Weighted clusters for the spin-1/2 XXZ model in a field on a 1/4-depleted square lattice, J = (0.5, 1, 0.5, 0.5), Δ = 3, h = 1.2

Spins 1/2 sit on an infinite square lattice with 1/4 of its sites removed. Its 2D cell has six sites (A1, A2, B1, B2, C1, C2), and B2(−1,0) is B2 shifted by (−1,0) cells. Each cell's nine bonds form four symmetry classes:
class 1, J₁ = 0.5: A1–B2, A1–B2(−1,0), A2–B1, A2–B1(1,0) (making chains)
class 2, J₂ = 1: A1–C2(0,1), A2–C1 (making dimers)
class 3, J₃ = 0.5: C1–C2 (making dimers)
class 4, J₄ = 0.5: A1–B1, A2–B2 (making dimers)
H = Σ J (SˣᵢSˣⱼ + SʸᵢSʸⱼ + Δ SᶻᵢSᶻⱼ) − h Σ Sᶻᵢ counts each bond once, with Δ = 3, h = 1.2 and ħ = 1. Bound the ground-state energy per site, e.

Bounds are rounded outwards (lower ones down, upper ones up), and the levels in the term-by-term sum down. Gaps and percentages come from the printed numbers.

Let t₁, t₂, t₃, t₄ be the means of ⟨SˣSˣ + SʸSʸ⟩ over each class, z₁, z₂, z₃, z₄ those of ⟨SᶻSᶻ⟩ over each class and m(A), m(B), m(C) those of ⟨Sᶻ⟩ over each letter's sites. Then e = (1/3)t₁ + (1/3)t₂ + (1/12)t₃ + (1/6)t₄ + z₁ + z₂ + 0.25 z₃ + 0.5 z₄ − 0.4 m(A) − 0.4 m(B) − 0.4 m(C). Let each bond take the field 0.48 |J| from an A site, 0.8 |J| from a B site and 0.8 |J| from a C site. One bond splits by its total Sᶻ, with levels −0.375 ± √0.0689, 0.055, 0.695 in classes 1 and 4; −0.75 ± √0.2756, 0.11, 1.39 in class 2; −0.625, −0.125, −0.025, 0.775 in class 3. Term by term, e ≥ −0.6375 − (1/3) × 1.275 − (1/6) × 0.625 > −1.1667.

Any state bounds e from above. These repeat a unit along the given cell vectors, perhaps with commuting or disjoint gates on top, so that interval arithmetic can evaluate them on the infinite lattice.
optimized unit | repeated by | e ≤
six unentangled spins | (1,0) (0,1) | −0.7625 + 10⁻⁶
six spins with 9 commuting gates exp(−iθSᶻSᶻ), one a bond, in local axes | (1,0) (0,1) | −0.8231
two 12-site clusters | (3,1) (1,−1) | −0.8223
two 12-site clusters joined by two 4-site and four 2-site gates | (3,1) (1,−1) | −0.8245

For Anderson's cluster bound, spread one cell's total couplings, 2 for t₁, 2 for t₂, 0.5 for t₃, 1 for t₄, 6 for z₁, 6 for z₂, 1.5 for z₃, 3 for z₄, −2.4 for m(A), −2.4 for m(B) and −2.4 for m(C), over the matching terms in a cluster, to make an operator W. Averaged over its symmetry copies, ⟨W⟩ = 6e in the ground state, so e ≥ λ/6 for its lowest eigenvalue λ. The weights can be tuned, and other terms added with weights that cancel over equivalent places, since neither changes that average. These are five of 38 clusters tried with tuned weights, each the best trade-off of bound and simplicity in its size range, except IV, picked as a weaker contrast:
I, A1 with its four neighbours and three further sites: A1, B1, C2(0,1), C1(0,1), B2, B2(−1,0), A2, A2(−1,0)
II, A1 with its four neighbours and four further sites: A1, B1, C2(0,1), C1(0,1), A2(0,1), B2, B2(−1,0), A2, A2(−1,0)
III, a square with its six neighbours and two further sites: A1, B1, A2, B2, A1(1,0), A2(−1,0), B1(1,0), B2(−1,0), C1, C2(0,1), C2, C1(0,1)
IV, a class-3 bond with its two neighbours and eight further sites: C1, C2, A2, A1(0,−1), B1, B1(1,0), B2(0,−1), B2(−1,−1), A1, A1(1,0), A2(0,−1), A2(−1,−1)
V, a class-3 bond with its two neighbours and ten further sites: C1, C2, A2, A1(0,−1), B2, B1(0,−1), B1, B1(1,0), B2(0,−1), B2(−1,−1), A1, A1(1,0), A2(0,−1), A2(−1,−1)

The table has certified lower bounds on e, with the number of free weights in brackets. The gap is from a row's best bound to the best trial state's energy, relative to that energy's magnitude, 0.8245.
cluster | sites | bonds by class | equal weights | tuned weights | added pair terms | added three-site terms | gap | seconds
I | 8 | 4+1+1+3 | −0.8672 | −0.8266 (7) | none free | −0.8265 (15) | 0.24% | 1
II | 9 | 4+2+1+3 | −0.8997 | −0.8264 (10) | −0.8263 (12) | −0.8262 (28) | 0.21% | 2
III | 12 | 6+2+2+4 | −0.8549 | −0.8258 (9) | −0.8257 (23) | −0.8256 (119) | 0.13% | 28
IV | 12 | 4+2+1+4 | −0.8446 | −0.8383 (1) | none free | none free | 1.7% | 2
V | 14 | 8+2+1+6 | −0.8511 | −0.8263 (6) | none free | not run | 0.22% | 13
On III, tuned weights close 96% of the gap from −0.8549, added pair terms 0.33% and added three-site terms 0.33%. The 9 sites of II beat the 12 of IV by 0.0121.

Number the sites of I from 1 to 8. Each row's terms share its weight evenly.
for | terms | equal weight | mean in a ground state of that W | tuned weight
t₁ | 1–5, 1–6 | 1 | −0.040 | 1.1
t₁ | 2–7, 2–8 | 1 | −0.155 | 0.9
t₂ | 1–3 | 2 | −0.395 | 2
t₃ | 3–4 | 0.5 | −0.011 | 0.5
t₄ | 1–2 | 1/3 | −0.024 | 1
t₄ | 5–7, 6–8 | 2/3 | −0.154 | 0
z₁ | 1–5, 1–6 | 3 | −0.145 | 2.6
z₁ | 2–7, 2–8 | 3 | −0.226 | 3.4
z₂ | 1–3 | 6 | −0.247 | 6
z₃ | 3–4 | 1.5 | 0.148 | 1.5
z₄ | 1–2 | 1 | −0.138 | 2.9
z₄ | 5–7, 6–8 | 2 | −0.234 | 0.1
m(A) | 1 | −0.8 | −0.292 | −0.7
m(A) | 7, 8 | −1.6 | −0.442 | −1.7
m(B) | 2 | −0.8 | 0.441 | −3.1
m(B) | 5, 6 | −1.6 | 0.469 | 0.7
m(C) | 3 | −1.2 | 0.297 | −1.7
m(C) | 4 | −1.2 | 0.499 | −0.7
Equal weights let z₁ be −0.226 on 2–7 but −0.145 on the equivalent 1–5. Tuning gives these two terms the weights 1.7 and 1.3, and both means become −0.204 in a mixture of the tuned W's lowest states. For total Sᶻ = −1, 0, 1, 2, 3, W's lowest levels are −4.8310, −4.9386, −4.9604, −4.9586, −4.9031, and no other sector goes below the least of them. With these rounded weights, interval Cholesky factorization proves W ≥ −4.9605, so e ≥ −0.8268. The table's −0.8266 comes from a separate certificate, with the weights tuned to seven decimals.

The best lower bound is the table's entry for III with added three-site terms, whose certificate isn't printed. So −0.8256 ≤ e ≤ −0.8245. Diagonalizing 12 sites with periods (2,0) (1,1) gives an uncertified −0.8252.

Retuning cluster III, without added terms, at other values of h gives these bounds, beside some of its uncertified means:
h | e ≥ | m(A) | m(B) | m(C)
0.45 | −0.7357 | 0.003 | 0.005 | −0.002
0.7 | −0.7426 | −0.41 | 0.48 | 0.42
0.95 | −0.7842 | −0.41 | 0.49 | 0.42
1.45 | −0.8674 | −0.41 | 0.49 | 0.42
1.7 | −0.9090 | −0.41 | 0.49 | 0.42
2.2 | −0.9924 | −0.41 | 0.49 | 0.42
Used as a trial state at another h, the original ground state has energy e + (−(1/3)m(A) − (1/3)m(B) − (1/3)m(C))(h − 1.2), which can't be below that row's bound. Since e ≤ −0.8245, h = 2.2 gives (1/3)m(A) + (1/3)m(B) + (1/3)m(C) ≤ (−0.9924 + 0.8245)/(−1) ≤ 0.168 and h = 0.7 gives (1/3)m(A) + (1/3)m(B) + (1/3)m(C) ≥ (−0.7426 + 0.8245)/0.5 ≥ 0.163.